Exactly solvable pieces for the spin-1 Heisenberg model on the stacked J₁–J₂ honeycomb lattice, J = (1, 1, 1)

Spins 1 sit on the infinite stacked J₁–J₂ honeycomb lattice (identical layers directly above each other). Its 3D cell has two sites (A1, A2), and A2(−1,0,0) is A2 shifted by (−1,0,0) cells. Each cell's eleven bonds form three symmetry classes:
class 1, J₁ = 1: A1–A2, A1–A2(−1,0,0), A1–A2(0,−1,0) (in a layer, making sheets)
class 2, J₂ = 1: A1–A1(1,0,0), A1–A1(0,1,0), A1–A1(1,−1,0), A2–A2(1,0,0), A2–A2(0,1,0), A2–A2(1,−1,0) (in a layer, making sheets)
class 3, J₃ = 1: A1–A1(0,0,1), A2–A2(0,0,1) (between layers, making chains)
H = Σ J Sᵢ·Sⱼ counts each bond once, with ħ = 1. Bound the ground-state energy per site, e.

Decimal bounds are rounded outwards (lower ones down, upper ones up). Gaps and percentages come from the printed numbers.

Let cₖ be the mean of ⟨S·S⟩ over class k. The classes have 3/2, 3 and 1 bonds per site, so e = (3/2)c₁ + 3c₂ + c₃. An operator inequality on a small piece, averaged over its symmetry copies, constrains c₁, c₂ and c₃ in any state. Minimizing e under such constraints gives a lower bound. A piece's sites are numbered as listed, and a sum of spins shares its letter with its quantum number.

Single bonds allow −2 ≤ c₁, c₂, c₃ ≤ 1, so e ≥ −11, with the optimum c = (−2, −2, −2).

Stars.
(a) On the eleven-arm star {A1, A2, A1(1,0,0), A1(−1,0,0), A1(0,1,0), A1(0,−1,0), A1(0,0,1), A1(0,0,−1), A2(−1,0,0), A2(0,−1,0), A1(1,−1,0), A1(−1,1,0)}, K = S₂+…+S₁₂ and T = S₁+K give S₁·K = (1/2)T(T+1) − (1/2)K(K+1) − 1, with minimum −12 at (K, T) = (11, 10) (next −11 at (10, 9), then −10 at (9, 8)). Its three class-1, six class-2 and two class-3 bonds give 3c₁ + 6c₂ + 2c₃ ≥ −12, which the last optimum's −22 violates.
By (a), e = (1/2)(3c₁ + 6c₂ + 2c₃) ≥ −6, now at c = (−1, −7/6, −1).

Simplices.
(b) On the tetrahedron {A1, A2, A1(1,0,0), A1(0,1,0)}, T = S₁+S₂+S₃+S₄ gives S₁·S₂ + S₁·S₃ + S₁·S₄ + S₂·S₃ + S₂·S₄ + S₃·S₄ = (1/2)T(T+1) − 4, with minimum −4 at T = 0 (next −3 at 1, then −1 at 2). Its bonds 1–2, 2–3, 2–4 (class 1) and 1–3, 1–4, 3–4 (class 2) give 3c₁ + 3c₂ ≥ −4, which the last optimum's −13/2 violates.
The new optimum also rests on pieces of an earlier kind.
(c) On the four-arm star {A1, A1(1,0,0), A1(−1,0,0), A1(0,0,1), A1(0,0,−1)}, K = S₂+S₃+S₄+S₅ and T = S₁+K give S₁·K = (1/2)T(T+1) − (1/2)K(K+1) − 1, with minimum −5 at (K, T) = (4, 3) (next −4 at (3, 2), then −3 at (2, 1)). Its bonds 1–2, 1–3 (class 2) and 1–4, 1–5 (class 3) give 2c₂ + 2c₃ ≥ −5, which the last optimum's −13/3 satisfies.
(d) On the eight-arm star {A1, A1(1,0,0), A1(−1,0,0), A1(0,1,0), A1(0,−1,0), A1(0,0,1), A1(0,0,−1), A1(1,−1,0), A1(−1,1,0)}, K = S₂+…+S₉ and T = S₁+K give S₁·K = (1/2)T(T+1) − (1/2)K(K+1) − 1, with minimum −9 at (K, T) = (8, 7) (next −8 at (7, 6), then −7 at (6, 5)). Its bonds 1–2, 1–3, 1–4, 1–5, 1–8, 1–9 (class 2) and 1–6, 1–7 (class 3) give 6c₂ + 2c₃ ≥ −9, which the last optimum's −9 just meets.
By (c), (d) and (b), e = (3/8)(2c₂ + 2c₃) + (1/8)(6c₂ + 2c₃) + (1/2)(3c₁ + 3c₂) ≥ −15/8 − 9/8 − 2 = −5, now at c = (−1/3, −1, −3/2).

Complete multipartite pieces gain nothing, as c = (−1/3, −1, −3/2) still satisfies all 5 inequalities kept for these pieces, which aren't listed here.

Pieces with weighted inner bonds.
(e) On the 6-site piece {A1, A1(0,0,1), A1(0,0,−1), A2, A2(−1,0,0), A2(0,−1,0)}, K = S₄+S₅+S₆, L = S₂+S₃+K and T = S₁+L give S₁·L + S₄·S₅ + S₄·S₆ + S₅·S₆ = (1/2)T(T+1) − (1/2)L(L+1) + (1/2)K(K+1) − 4, with minimum −6 at (K, L, T) = (0, 2, 1) and (1, 3, 2) (next −5). Its bonds 1–4, 1–5, 1–6 (class 1), 4–5, 4–6, 5–6 (class 2) and 1–2, 1–3 (class 3) give 3c₁ + 3c₂ + 2c₃ ≥ −6, which the last optimum's −7 violates.
(f) On the 6-site piece {A1, A2, A1(1,0,0), A1(0,1,0), A2(−1,0,0), A2(0,−1,0)}, K = S₁+S₂, L = S₃+S₄, M = S₅+S₆, N = L+M and T = K+N give 3K·N + 3S₅·S₆ + 3S₃·S₄ + 4S₁·S₂ = (3/2)T(T+1) − (3/2)N(N+1) + (3/2)M(M+1) + (3/2)L(L+1) + (1/2)K(K+1) − 20, with minimum −20 at (K, L, M, N, T) = (0, 0, 0, 0, 0), (2, 1, 1, 2, 0), (2, 1, 2, 3, 1) and (2, 2, 2, 4, 2) (next −19 at (1, 0, 1, 1, 0) and (1, 1, 1, 2, 1)), up to swapping like groups of sites. Its five class-1 and six class-2 bonds, counted with their weights, give 16c₁ + 18c₂ ≥ −20, which the last optimum's −70/3 violates.
(g) On the 9-site piece {A1, A1(0,0,1), A1(0,0,−1), A1(1,0,0), A1(0,1,0), A1(−1,0,0), A1(−1,1,0), A1(0,−1,0), A1(1,−1,0)}, K = S₄+S₅, L = S₆+S₇, M = S₈+S₉, N = S₂+S₃+K+L+M and T = S₁+N give 2S₁·N + S₈·S₉ + S₆·S₇ + S₄·S₅ = T(T+1) − N(N+1) + (1/2)M(M+1) + (1/2)L(L+1) + (1/2)K(K+1) − 8, with minimum −15 at (K, L, M, N, T) = (1, 1, 1, 5, 4), (1, 1, 2, 6, 5), (1, 2, 2, 7, 6) and (2, 2, 2, 8, 7) (next −14), up to swapping like groups of sites. Its nine class-2 and two class-3 bonds, counted with their weights, give 15c₂ + 4c₃ ≥ −15, which the last optimum's −21 violates.
By (e), (f) and (g), e = (13/42)(3c₁ + 3c₂ + 2c₃) + (1/28)(16c₁ + 18c₂) + (2/21)(15c₂ + 4c₃) ≥ −13/7 − 5/7 − 10/7 = −4, now at c = (−1/2, −2/3, −5/4).

Trial states give upper bounds.
Point the spins in a plane, with A1 at 0°, A2 at 45°, and turn them by 150°, 240° and 180° per cell along the three axes. Then c₁ = (1/3)cos 45° + (1/3)cos 105° + (1/3)cos 165°, c₂ = (1/3)cos 90° + (1/3)cos 120° + (1/3)cos 150° and c₃ = cos 180°, so e ≤ −2.6248.
Put A2 down and A1 up, reversing with each step along the second or third axis. Then 2 of 3, 4 of 6 and 2 of 2 bonds are antiparallel, so c = (−1/3, −1/3, −1) and e ≤ −5/2 = −2.5.
On each antiparallel bond, with i up and j down, now apply exp(−2iθ SˣᵢSʸⱼ), and write s = sin θ, u = cos θ. These gates commute, and a partner of spin S shortens a site's mean spin by u^(2S). Summing 2S over a site's partners gives m = 16. With g = uᵐ⁻¹, a gated bond's ⟨S·S⟩ is multiplied by gᵢgⱼ + s(gᵢ + gⱼ), and any other's by u^(2S) for each partner that its ends don't share:
  c₁ = (1/3)u¹⁶ − (2/3)u³⁰ − (4/3)su¹⁵
  c₂ = (1/3)u²⁰ − (2/3)u³⁰ − (4/3)su¹⁵
  c₃ = −u³⁰ − 2su¹⁵
At s = 0.08, c ≈ (−0.39046, −0.39450, −1.06066) and e ≤ −2.8298.

Each row keeps the pieces above it, except in the last column. Gaps run from the exact fractions above to the −2.8298 of the gated state, relative to its magnitude.
pieces added | inequalities kept for these pieces (the strongest for each left side) | e ≥ | gap | e ≥ from these and single bonds
single bonds | 6 | −11.0000 | 289% | −11.0000
stars | 22 | −6.0000 | 112% | −6.0000
simplices | 3 | −5.0000 | 77% | −5.5000
complete multipartite pieces | 5 | −5.0000 | 77% | −7.5000
pieces with weighted inner bonds | 152 | −4.0000 | 41% | −4.0000
The last column also rests on:
  3c₂ ≥ −3, from equal weights on the triangle {A1, A1(1,0,0), A1(1,−1,0)}
  2c₂ + 2c₃ ≥ −6, from equal weights on the square {A1, A1(1,0,1), A1(1,0,0), A1(0,0,1)} (opposite corners first)
  2c₁ + 4c₂ ≥ −8, from equal weights on the complete bipartite graph of 2 + 3 sites {A1, A1(1,0,0), A2, A1(0,1,0), A1(1,−1,0)}
  4c₁ + 4c₂ ≥ −10, from equal weights on the complete bipartite graph of 2 + 4 sites {A1, A2, A1(1,0,0), A1(0,1,0), A2(−1,0,0), A2(0,−1,0)}
  for simplices, e = c₃ + (1/2)(3c₂) + (1/2)(3c₁ + 3c₂) ≥ −2 − 3/2 − 2 = −11/2
  for complete multipartite pieces, e = (1/2)(2c₂ + 2c₃) + (1/4)(2c₁ + 4c₂) + (1/4)(4c₁ + 4c₂) ≥ −3 − 2 − 5/2 = −15/2
Of the inequalities kept in all rows together, 171 aren't printed above, as no bound in the table needs them.

So −4.0000 ≤ e ≤ −2.8298. The gated state leaves slack 1.5238 in (e), 6.6516 in (f) and 4.8399 in (g). Multiplied by 13/42, 1/28 and 2/21, that is 40.3%, 20.3% and 39.4% of the gap of 1.1702. With e ≤ −2.8298, single bonds and the lettered inequalities force −1.378 ≤ c₁ ≤ 0.381; −1.147 ≤ c₂ ≤ 0.114; c₃ ≤ 0.551.

Varying J₃ alone also uses:
  5c₂ + 4c₃ ≥ −9, from weights 2 (1–2, 1–3, 1–4, 1–5) and 1 (4–5) on the 5-site piece {A1, A1(0,0,1), A1(0,0,−1), A1(1,0,0), A1(0,1,0)}
  6c₁ + 3c₂ + 4c₃ ≥ −10, from weights 2 (1–2, 1–3, 1–4, 1–5, 1–6) and 1 (4–5, 4–6, 5–6) on the 6-site piece {A1, A1(0,0,1), A1(0,0,−1), A2, A2(−1,0,0), A2(0,−1,0)}
  15c₂ ≥ −11, from weights 2 (1–2, 1–3, 1–4, 1–5, 1–6, 1–7) and 1 (2–3, 4–5, 6–7) on the three-triangle windmill {A1, A1(1,0,0), A1(0,1,0), A1(−1,0,0), A1(−1,1,0), A1(0,−1,0), A1(1,−1,0)}
The bound is then a broken line:
J₃ | optimal c | e ≥
0 to 7/20 | (−17/40, −11/15, −1) | −227/80 − J₃
7/20 to 8/5 | (−1/2, −2/3, −5/4) | −11/4 − (5/4)J₃
8/5 to 2 | (−11/30, −3/5, −3/2) | −47/20 − (3/2)J₃